A donor in a prolate valley and a magnetic field

The masses along x, y and z are 1, 1 and 20. In effective atomic units H = ½(p_x + A_x)² + ½(p_y + A_y)² + 0.025p_z² − 1/r, with A = 0.025(−y, x, 0) for a field B = 0.05. Enclose E, the lowest level with L_z = m = −1 and even parity under z → −z, in the 3D continuum.

Bounds are rounded outwards (lower ones down, upper ones up). Gaps and percentages come from the printed numbers.

Without the attraction the spectrum starts at E₀ = 0.025, the lowest Landau level.

Lowering every inverse mass to 0.05 and dropping the harmonic term leaves a Coulomb level with n = 2, so E ≥ −1/(2·0.05·2²) − 0.025 ≥ −2.5250. The kinetic energy contains 0.025(p_x² + p_y² + p_z²) and 0.475(p_x² + p_y²). Each can take part of the charge, as a Coulomb problem in 3 and 2 dimensions with n ≥ 2 and 3/2. Shares in the ratio 0.2 : 2.1375 give E ≥ −1/4.675 − 0.025 ≥ −0.2390. From above, the trial function r e^(−λr) with nℓ = 2p has ⟨H⟩ = 0.405λ² − 0.5λ − 0.025 + 0.001875/λ², and λ = 0.64 gives E ≤ −0.1745.

To prove E ≥ ε, show that H − ε has no negative eigenvalue. For a share t of the kinetic energy, write H − ε = [t(p² + λ²)/2 − 1/r] + W. The bracket is diagonal in the Sturmians, which are Coulomb functions with the common exponent λ and ⟨1/r⟩ = 1. Its entries are tλn − 1, with n = radial nodes + ℓ + 1, so only the first few are negative. W is a sum of squares ‖Xψ‖². Projecting each Xψ on a few Sturmians can only lower it, and leaves a finite matrix (Bazley–Fox).

Take t = 0.05, λ = 5.7 and ε = −0.7898, so that W = 0.475|p_x − ip_y − 0.025i(x − iy)|² + 0.000015625(x² + y²) + 0.00005 in this sector, where |X|² means X†X. Drop the last term, which is positive. Let c₁ to c₈ be ψ's coefficients on (nℓ) = 2p, 3p, 4p, 4f, 5p, 5f, 6p, 6f. The bracket is nonnegative on all others, and on these it gives
  −0.43c₁² − 0.145c₂² + 0.14c₃² + 0.14c₄² + 0.425c₅² + 0.425c₆² + 0.71c₇² + 0.71c₈².
Projected on n ≤ 4, the term in |p_x − ip_y − 0.025i(x − iy)|² adds
  4.109(c₁ + 0.3785c₂ − 0.3169c₃ + 0.3888c₄ − 0.1693c₅ + 0.1377c₆ + 3.428e-4 c₇ − 2.244e-4 c₈)²
  + 4.028(c₂ + 0.006109c₃ − 0.001497c₄ − 0.4527c₅ + 0.3683c₆ + 9.140e-4 c₇ − 5.983e-4 c₈)².
The term in x² + y² adds
  1.012e-6(c₁ − 1.500c₂ + 0.9487c₃ − 0.5164c₄ − 0.2236c₅ + 0.1826c₆)²
  + 1.772e-6(c₂ − 1.897c₃ + 0.2951c₄ + 1.342c₅ − 0.5738c₆ − 0.3381c₇ + 0.2213c₈)²
  + 9.281e-7(c₃ − 1.607c₅ + 0.6803c₇)²
  + 1.061e-6(c₄ − 0.9321c₆ + 0.2727c₈)²
  + 1.342e-7(c₅ + 1.160e-9 c₆ − 0.7559c₇)²
  + 6.213e-7(c₆ − 0.4714c₈)².
The sum has the diagonal 3.68, 4.47, 0.553, 0.761, 1.37, 1.05, 0.710, 0.710. Eliminating c₈ down to c₁ gives the pivots 0.710, 0.710, 1.05, 0.807, 0.701, 0.215, 0.813, 0.048. With no negative pivots, E ≥ −0.7898.

Now every square is projected on n ≤ N + 1 and ℓ ≤ max ℓ + 1. The upper bound is Rayleigh–Ritz's on n ≤ N, with its own λ, and both are checked in interval arithmetic.
N | max ℓ | functions | λ | t | lower | upper | gap/binding | seconds, given λ
2 | 1 | 1 | 6.5 | 0.049 | −1.12 | −0.174 | 4.1 | 0.1
3 | 2 | 2 | 5.5 | 0.049 | −0.79 | −0.174 | 2.7 | 0.1
4 | 3 | 4 | 4.5 | 0.049 | −0.50 | −0.193 | 1.3 | 0.06
6 | 5 | 9 | 4 | 0.043 | −0.33 | −0.200 | 0.57 | 0.07
8 | 7 | 16 | 3 | 0.049 | −0.225 | −0.2033 | 0.094 | 0.06
11 | 10 | 30 | 2.5 | 0.049 | −0.2062 | −0.20439 | 0.0079 | 0.07
15 | 14 | 56 | 2.5 | 0.049 | −0.205029 | −0.204890 | 6.0e-4 | 0.08
21 | 18 | 108 | 2.5 | 0.049 | −0.2049609 | −0.2049499 | 4.8e-5 | 0.1
29 | 22 | 198 | 3 | 0.049 | −0.20495633 | −0.20495538 | 4.1e-6 | 0.2
41 | 28 | 378 | 4 | 0.028 | −0.204955971 | −0.204955935 | 1.6e-7 | 0.5
The binding energy obeys 0.229955935 ≤ E₀ − E ≤ 0.229955971, and relative gaps use its lower end. The earlier lower bounds fall short of the best upper one by 1010% (heaviest mass), 15% (split charge) and 254% (the worked projection).

At N = 21 and ε = −0.2049609, W = 0.4755|p_x − ip_y − 0.025i(x − iy)|² + 0.0000153125(x² + y²) + 0.0005p_z² + 0.0743859. Without the term in |p_x − ip_y − 0.025i(x − iy)|², the bound is −2.6; without x² + y², the bound is −0.20517; without p_z², the bound is −0.20525.

Keeping only the lowest angular momenta, at N = 21 and the same λ, with t searched afresh:
max ℓ | its weight in ψ at N = 41 (uncertified) | lower | upper
1 | 0.7430 | none found | −0.174
3 | 0.1889 | none found | −0.194
5 | 0.0500 | −0.34 | −0.201
7 | 0.0133 | −0.2117 | −0.2035
9 | 0.0036 | −0.20594 | −0.20447

The best Ritz function's moments (uncertified), with the first trial's in brackets, are ⟨1/r⟩ ≈ 0.377 (0.320), ⟨x² + y²⟩ ≈ 13.4 (14.6), ⟨z²⟩ ≈ 0.475 (3.66), ⟨p_x² + p_y²⟩ ≈ 0.357 (0.328) and ⟨p_z²⟩ ≈ 0.566 (0.0819).

Other levels, bounded the same way:
sector | level | lower | upper | level − E ≥ | ≤
m = 0, even in z | 1 | −1.05094 | −1.05089 | −0.84599 | −0.84593
m = 0, odd in z | 1 | −0.51206 | −0.51205 | −0.30711 | −0.30709
m = −1, odd in z | 1 | −0.15426 | −0.15425 | 0.05069 | 0.05071

The sector's lowest level of H + gp_z² is concave in g, and its slope is the mean ⟨p_z²⟩. So the chords between lower bounds at ±g and E ≤ −0.204955935 enclose that mean.
g | lower at g | lower at −g | mean ≥ | ≤
0.007 | −0.201336585 | −0.209382132 | 0.51 | 0.64
0.0008 | −0.204508408 | −0.205413773 | 0.559 | 0.573
0.00008 | −0.204910763 | −0.205001282 | 0.5646 | 0.5669